Lower bounds from smaller clusters, for charges (−2, +2, +1, −1) of masses (3, 1.5, 1, 1)

Four point charges move in continuous three-dimensional space, with H = Σ pᵢ²/2mᵢ + Σᵢ<ⱼ qᵢqⱼ/rᵢⱼ and ħ = 1. Particles 1 to 4 have charges −2, +2, +1, −1 and masses 3, 1.5, 1, 1. E is the bottom of the spectrum, at zero total momentum. Labels such as 12 name groups of particles. Bound E by splitting H.

Bounds are rounded outwards (lower ones down, upper ones up). Gaps, and percentages of them, come from the printed numbers.

If H is split into pieces, E is at least the sum of their ground energies. An attraction −g/r with kinetic energy νk²/2, where the momentum k is conjugate to the separation, has the ground energy −g²/(2ν). An isolated pair has ν = 1/mᵢ + 1/mⱼ:
attracting pairs | g | ν | energy alone
12 | 4 | 1 | −8
13 | 2 | 4/3 | −1.5
24 | 2 | 5/3 | −1.2
34 | 1 | 2 | −0.25

Drop the repulsions (14, 23) and divide each particle's kinetic energy equally among its attractions. Rounded down, the pairs get ν₁₂ = 0.5; ν₁₃ = 2/3; ν₂₄ = 5/6; ν₃₄ = 1, so E ≥ −½[16/0.5 + 4/(2/3) + 4/(5/6) + 1/1] = −21.900. Better, particle 1 gives all to 12; 2 gives all to 12; 3 gives 0.8 to 13 and 0.2 to 34; 4 gives 0.8 to 24 and 0.2 to 34. Then ν₁₂ = 1; ν₁₃ = ν₂₄ = 0.8; ν₃₄ = 0.4, and E ≥ −½[16/1 + 2 × 4/0.8 + 1/0.4] = −14.250.

At zero total momentum p₁ can be eliminated, and any combination Σcₙpₙ with cⱼ − cᵢ = 1 (and c₁ = 0) is conjugate to the separation of i and j. A semidefinite program picks
k₁₂ = p₂ + 0.295p₃ + 0.428p₄, ν₁₂ = 0.982
k₁₃ = 0.062p₂ + p₃ + 0.221p₄, ν₁₃ = 1.071
k₂₄ = −0.107p₂ + 0.142p₃ + 0.893p₄, ν₂₄ = 1.137
k₃₄ = 0.017p₂ − 0.471p₃ + 0.529p₄, ν₃₄ = 0.689
To three decimals, Σνk² is 0.999p₂² + 1.332p₃² + 1.332p₄² + 0.667p₂·p₃ + 0.665p₂·p₄ + 0.666p₃·p₄, and twice the kinetic energy is p₂² + 1.333p₃² + 1.333p₄² + 0.667p₂·p₃ + 0.667p₂·p₄ + 0.667p₃·p₄. Unrounded, the latter minus the former is positive semidefinite. So E ≥ −½[16/0.982 + 4/1.071 + 4/1.137 + 1/0.689] ≥ −12.499.

A triple can also keep part of a repulsion. Each takes a positive part of the kinetic form, which fixes its three ν (rounded here, with their shares of the isolated values; the rest of each is spent in triples that lack that pair). Its energy is at least inf (hφ)/φ for its Hamiltonian h and any φ > 0 (Barta). Here log φ is a polynomial of 255 terms in compactified distances, and Bernstein expansions verify the infimum. With optimized shares:
123: potential −1.88/r₁₂ − 1.92/r₁₃ + 1.92/r₂₃, with ν₁₂ = 0.4700 (47%), ν₁₃ = 0.6213 (47%), ν₂₃ = 0.3509 (21%). Its pair 12 alone would have −3.760, and the triple is above −3.7725.
124: potential −2.12/r₁₂ − 1.92/r₂₄ + 1.92/r₁₄, with ν₁₂ = 0.5300 (53%), ν₂₄ = 0.7531 (45%), ν₁₄ = 0.1492 (11%). Its pair 12 alone would have −4.240, and the triple is above −4.2538.
134: potential −0.08/r₁₃ − 0.52/r₃₄ + 0.08/r₁₄, with ν₁₃ = 0.3719 (28%), ν₃₄ = 1.0400 (52%), ν₁₄ = 0.2039 (15%). Its pair 34 alone would have −0.1300, and the triple is above −0.1304.
234: potential −0.08/r₂₄ − 0.48/r₃₄ + 0.08/r₂₃, with ν₂₄ = 0.3587 (22%), ν₃₄ = 0.9600 (48%), ν₂₃ = 0.1909 (11%). Its pair 34 alone would have −0.1200, and the triple is above −0.1203.
So E ≥ −3.7725 − 4.2538 − 0.1304 − 0.1203 ≥ −8.277.

From above, the separately calculated fragments 12 + 34 give E ≤ −8.250, which 200 correlated Gaussians don't improve. Relative to that energy:
pieces | E ≥ | gap | seconds
pairs, equal shares | −21.900 | 165% | –
pairs, tuned shares | −14.250 | 73% | –
pairs, mixed momenta | −12.499 | 52% | 0.02
triples | −8.277 | 0.33% | 60
Thus −8.277 ≤ E ≤ −8.250, from the row for triples. Triples close 99% of the gap that pairs leave.

The rest is uncertified. The triples' own trial energies add up to −8.250, so all of their gap could come from bounding them, and not from the splitting. With the repulsions dropped, the best triples would give about −12.3. The last column is the loss, relative to |E|, of the best splitting without that triple and its copies.
triple | loss without it
123 | 18%
124 | 17%
134 | under 0.5%
234 | under 0.5%